Weighted clusters for a compass-type model on the bilayer honeycomb lattice, K = (1, 1, 1)

Spins 1/2 with Pauli matrices σ = (X, Y, Z) sit on the infinite bilayer honeycomb lattice. Its 2D cell has four sites (A1, A2, B1, B2), and B2(−1,0) is B2 shifted by (−1,0) cells. Each cell's eight bonds form three symmetry classes:
class 1, K₁ = 1: x-bond A1–B2; z-bond A2–B1 (in a layer, making dimers)
class 2, K₂ = 1: y-bonds A1–B2(−1,0), A1–B2(0,−1), A2–B1(1,0), A2–B1(0,1) (in a layer, making chains)
class 3, K₃ = 1: x-bond A2–B2; z-bond A1–B1 (rungs, making dimers)
H = Σ K σᵞᵢσᵞⱼ counts each bond once. Here γ is the bond's own axis. Bound the ground-state energy per site, e.

Bounds are rounded outwards (lower ones down, upper ones up). Gaps and percentages come from the printed numbers.

Let k₁, k₂, k₃ be the means of ⟨σᵞσᵞ⟩ over each class. Then e = 0.5 k₁ + k₂ + 0.5 k₃. A symmetry that permutes the bonds' axes permutes X, Y and Z with them, by a rotation that includes time reversal if the permutation is odd. A site's half of its bonds splits by axis into anticommuting sums, with norms (0.5, 1, 0.5) at A1 and (1, 1) at B1. Their squares add, so e ≥ −(1/2)√(0.5² + 1² + 0.5²) − (1/2)√(1² + 1²) ≥ −1.3195.

Any state bounds e from above. These repeat a unit along the given cell vectors, perhaps with commuting or disjoint gates on top, so that interval arithmetic can evaluate them on the infinite lattice.
optimized unit | repeated by | e ≤
four unentangled spins | (1,0) (0,1) | −1 + 10⁻⁶
four spins with 8 commuting gates exp(−iθSᶻSᶻ), one a bond, in local axes | (1,0) (0,1) | −1.1215
one 12-site cluster | (1,1) (1,−2) | −1.1047
one 16-site cluster joined by three 4-site gates | (2,−2) (1,1) | −1.1294

For Anderson's cluster bound, spread one cell's total couplings, 2 for k₁, 4 for k₂ and 2 for k₃, over the matching terms in a cluster, to make an operator W. Averaged over its symmetry copies, ⟨W⟩ = 4e in the ground state, so e ≥ λ/4 for its lowest eigenvalue λ. The weights can be tuned, and other terms added with weights that cancel over equivalent places, since neither changes that average. These are five of 38 clusters tried with tuned weights, each the best trade-off of bound and simplicity in its size range, except III, picked as a weaker contrast:
I, a class-2 bond with four of its six neighbours: A1, B2(−1,0), A2(−1,0), B1, B2(0,−1), B2
II, a class-2 bond with its six neighbours: A1, B2(−1,0), A2(−1,0), B1, A1(−1,1), B2(0,−1), A1(−1,0), B2
III, a square with four of its eight neighbours: A1, B1, A2, B2, A1(1,0), A1(0,1), A2(−1,0), A2(0,−1)
IV, A1 with its four neighbours and six further sites: A1, B2, B1, B2(−1,0), B2(0,−1), A2(−1,0), A2(0,−1), A1(−1,0), A1(0,−1), B1(−1,0), B1(0,−1)
V, A1 with its four neighbours and eight further sites: A1, B2, B1, B2(−1,0), B2(0,−1), A2(−1,0), A2(0,−1), A1(1,−1), A1(−1,1), A1(−1,0), A1(0,−1), B1(−1,0), B1(0,−1)

The table has certified lower bounds on e, with the number of free weights in brackets. The gap is from a row's best bound to the best trial state's energy, relative to that energy's magnitude, 1.1294.
cluster | sites | bonds by class | equal weights | tuned weights | added pair terms | added four-site terms | gap | seconds
I | 6 | 1+3+2 | −1.2507 | −1.2001 (3) | −1.2001 (18) | −1.1989 (65) | 6.2% | 0.3
II | 8 | 2+4+2 | −1.2260 | −1.1821 (5) | −1.1766 (37) | not run | 4.2% | 1
III | 8 | 2+4+2 | −1.3661 | none free | −1.3661 (1) | none free | 21% | 0.3
IV | 11 | 5+4+5 | −1.3069 | −1.1654 (5) | −1.1619 (43) | not run | 2.9% | 9
V | 13 | 5+6+5 | −1.3226 | −1.1563 (6) | −1.1529 (65) | not run | 2.1% | 68
On V, tuned weights close 86% of the gap from −1.3226 and added pair terms 1.8%. The 6 sites of I beat the 8 of III by 0.1672.

Number the sites of V from 1 to 13. Each row's terms share its weight evenly.
for | terms | equal weight | mean in a ground state of that W | tuned weight
k₁ | 1–2 | 0.4 | −0.303 | 1
k₁ | 4–10, 5–11 | 0.8 | −0.244 | 0.6
k₁ | 6–12, 7–13 | 0.8 | −0.512 | 0.4
k₂ | 1–4, 1–5 | 4/3 | −0.894 | 2.9
k₂ | 3–6, 3–7 | 4/3 | −0.823 | 0.9
k₂ | 4–9, 5–8 | 4/3 | −0.951 | 0.2
k₃ | 1–3 | 0.4 | −0.174 | 1.1
k₃ | 4–6, 5–7 | 0.8 | −0.204 | 0.9
k₃ | 10–12, 11–13 | 0.8 | −0.968 | 0
Equal weights let k₃ be −0.968 on 10–12 but −0.174 on the equivalent 1–3. Tuning gives these two terms the weights 0 and 1.1, and both means become −0.330 in a mixture of the tuned W's lowest states. With these rounded weights, interval Cholesky factorization proves W ≥ −4.6265, so e ≥ −1.1567. The table's −1.1563 comes from a separate certificate, with the weights tuned to seven decimals.

The best lower bound is the table's entry for V with added pair terms, whose certificate isn't printed. So −1.1529 ≤ e ≤ −1.1294, which is 0.1294 to 0.1529 below the unentangled state's −1. Diagonalizing 16 sites with periods (2,−2) (1,1) gives an uncertified −1.1389.
uncertified mean | optimum of cluster V | best trial state | difference × coefficient in e
k₁ | −0.3558 | −0.2654 | 0.0452
k₂ | −0.8083 | −0.8614 | −0.0531
k₃ | −0.3332 | −0.2706 | 0.0313
The last column adds up to 0.0234, which differs from cluster V's gap of 0.0235 owing to rounding.

Retuning cluster IV, without added terms, at other values of K₃ gives these bounds, beside its uncertified means:
K₃ | e ≥ | k₁ | k₂ | k₃
0.25 | −1.0850 | −0.34 | −0.90 | −0.10
0.5 | −1.1023 | −0.36 | −0.88 | −0.17
0.75 | −1.1287 | −0.37 | −0.85 | −0.25
1.25 | −1.2135 | −0.37 | −0.76 | −0.43
1.5 | −1.2722 | −0.36 | −0.71 | −0.51
2 | −1.4173 | −0.33 | −0.61 | −0.64
Used as a trial state at another K₃, the original ground state has energy e + (0.5 k₃)(K₃ − 1), which can't be below that row's bound. Since e ≤ −1.1294, K₃ = 1.5 gives k₃ ≥ (−1.2722 + 1.1294)/0.25 ≥ −0.572 and K₃ = 0.25 gives k₃ ≤ (−1.0850 + 1.1294)/(−0.375) ≤ −0.118.